Young-diagram inequalities for an SU(4) strip with two sites and one pentagon per cell

For each n ∈ ℤ, the sites aₙ and bₙ have four states (colours), P swaps two sites, and

H = Σₙ [P(aₙ, bₙ) + P(aₙ, aₙ₊₁) + P(bₙ, bₙ₊₂)].

Bound the ground-state energy per cell, e, in exact rationals.

Bounds are rounded outwards (lower ones down, upper ones up), but values after ≈ are rounded to the nearest. The gap and percentages come from the printed bounds.

Averaged over n, let x = ⟨P(aₙ, bₙ)⟩, y = ⟨P(aₙ, aₙ₊₁)⟩ and z = ⟨P(bₙ, bₙ₊₂)⟩, so that e = x + y + z. A block here is two groups of sites, with one coupling inside each and one between them. The sum P(A) of all swaps in a group equals Σ(column − row) over the boxes of its Young diagram, which has at most four rows and is written by row lengths. The swaps across are P(A; B) = P(A ∪ B) − P(A) − P(B), and α⊗β → γ gives the diagrams of A, B and A ∪ B. A block's lowest level, averaged over its images under the lattice's symmetries, is a linear inequality on the means, and a linear program combines these.

Single bonds give x ≥ −1, y ≥ −1 and z ≥ −1, so e ≥ −1 − 1 − 1 = −3. Such blocks of three, four, five or six gain nothing in x, y and z alone.

Bring in the uncoupled p = ⟨P(aₙ, bₙ₊₁) + P(bₙ, aₙ₊₁)⟩/2, which must cancel in the end:
- 2P(b₁, a₂; a₁) − P(b₁, a₂) is least for [11]⊗[1] → [111], at 2(−3 + 1) − (−1) = −3, tied with [2]⊗[1] → [21], so 2x + 2y − p ≥ −3.
- P(a₁, b₁, b₂, a₃, b₃; a₂) is least for [221]⊗[1] → [2211], at −5 + 2 = −3, tied with [311]⊗[1] → [3111], so x + 2y + 2p ≥ −3.
- P(b₁, a₂, a₃, a₄, b₅; b₃) is least for [221]⊗[1] → [2211], at −5 + 2 = −3, tied with [311]⊗[1] → [3111], so x + 2z + 2p ≥ −3.
Then e = (2/5)(2x + 2y − p) + (1/10)(x + 2y + 2p) + (1/10)(x + 2z + 2p) + (4/5)z ≥ −6/5 − 3/10 − 3/10 − 4/5 = −13/5 = −2.6. An optimal point is x = −3/5, y = −1, z = −1, p = −1/5.

Bring in the uncoupled q = ⟨P(aₙ, bₙ₊₂) + P(bₙ, aₙ₊₂)⟩/2, r = ⟨P(aₙ, aₙ₊₂)⟩ and t = ⟨P(bₙ, bₙ₊₄)⟩, which must cancel in the end:
- P(b₁, b₃, a₄, a₅; a₃, b₅) is least for [211]⊗[2] → [2211], at −5 + 2 − 1 = −4, tied with [22]⊗[11] → [2211], [22]⊗[2] → [222] and [31]⊗[11] → [3111], so 2x + y + z + p + q + r + t ≥ −4.
- 3P(a₁, b₂, a₃; a₂) − P(a₁, b₂, a₃) is least for [111]⊗[1] → [1111], at 3(−6 + 3) − (−3) = −6, tied with [21]⊗[1] → [211] and [3]⊗[1] → [31], so 3x + 6y − 2p − r ≥ −6.
- 3P(b₁, a₃, b₅; b₃) − P(b₁, a₃, b₅) is least for [111]⊗[1] → [1111], at 3(−6 + 3) − (−3) = −6, tied with [21]⊗[1] → [211] and [3]⊗[1] → [31], so 3x + 6z − 2q − t ≥ −6.
- P(b₁, a₂, a₄, b₅; a₃, b₃) is least for [211]⊗[2] → [2211], at −5 + 2 − 1 = −4, tied with [22]⊗[11] → [2211], [22]⊗[2] → [222] and [31]⊗[11] → [3111], so y + z + p + q ≥ −2.
Then e = (1/8)(2x + y + z + p + q + r + t) + (1/8)(3x + 6y − 2p − r) + (1/8)(3x + 6z − 2q − t) + (1/8)(y + z + p + q) ≥ −1/2 − 3/4 − 3/4 − 1/4 = −9/4 = −2.25. An optimal point is x = −13/17, y = −49/68, z = −13/17, p = −13/68, q = −11/34, r = −4/17, t = −4/17.

All two-group blocks of up to six among nine consecutive sites (ordered a₁, b₁, a₂, …), with 13 unknowns, give e ≥ −436/195 ≈ −2.2359 from 9 inequalities, a separate certificate that is not printed. The uncoupled p, q, r and t were picked with hindsight, by trying subsets of the means in this program's certificate.

From above, take products of antisymmetrized blocks. A swap is −1 inside one, and between blocks its mean is the chance of equal colours. Periods of 1, 2, 3 and 4 cells were searched.
- Single sites, repeated every three cells: give colour 1 to a₁, b₂, colour 2 to b₁, a₂, colour 3 to a₃ and colour 4 to b₃. Then x = 0, y = 0 and z = 0, so e ≤ 0.
- Pairs, repeated every four cells: antisymmetrize a₁b₁ in colours {1, 2}, a₂b₂ in colours {3, 4}, a₃b₃ in colours {3, 4} and a₄b₄ in colours {1, 2}. Then x = −1, y = (2×0 + 2×1/2)/4 = 1/4 and z = 0, so e ≤ −3/4 = −0.75.
- Up to four sites, repeated every two cells: antisymmetrize a₁b₁a₂b₂ in a singlet. Then x = −1, y = (−1 + 1/4)/2 = −3/8 and z = 1/4, so e ≤ −9/8 = −1.125.

Numerically, weighted clusters of 8 sites certify e ≥ −2.232 (2 s), and a matrix-product state of bond dimension 32 certifies e ≤ −1.574 (24 s). The gap between the rational bounds −436/195 (from all two-group blocks) and −9/8 is 1.11, about 48% of the best upper bound's depth below the infinite-temperature energy of 0.75.

The matrix-product state has x = −0.853, y = −0.440, z = −0.281, p = −0.169, q = 0.045, r = 0.233 and t = 0.284 (uncertified).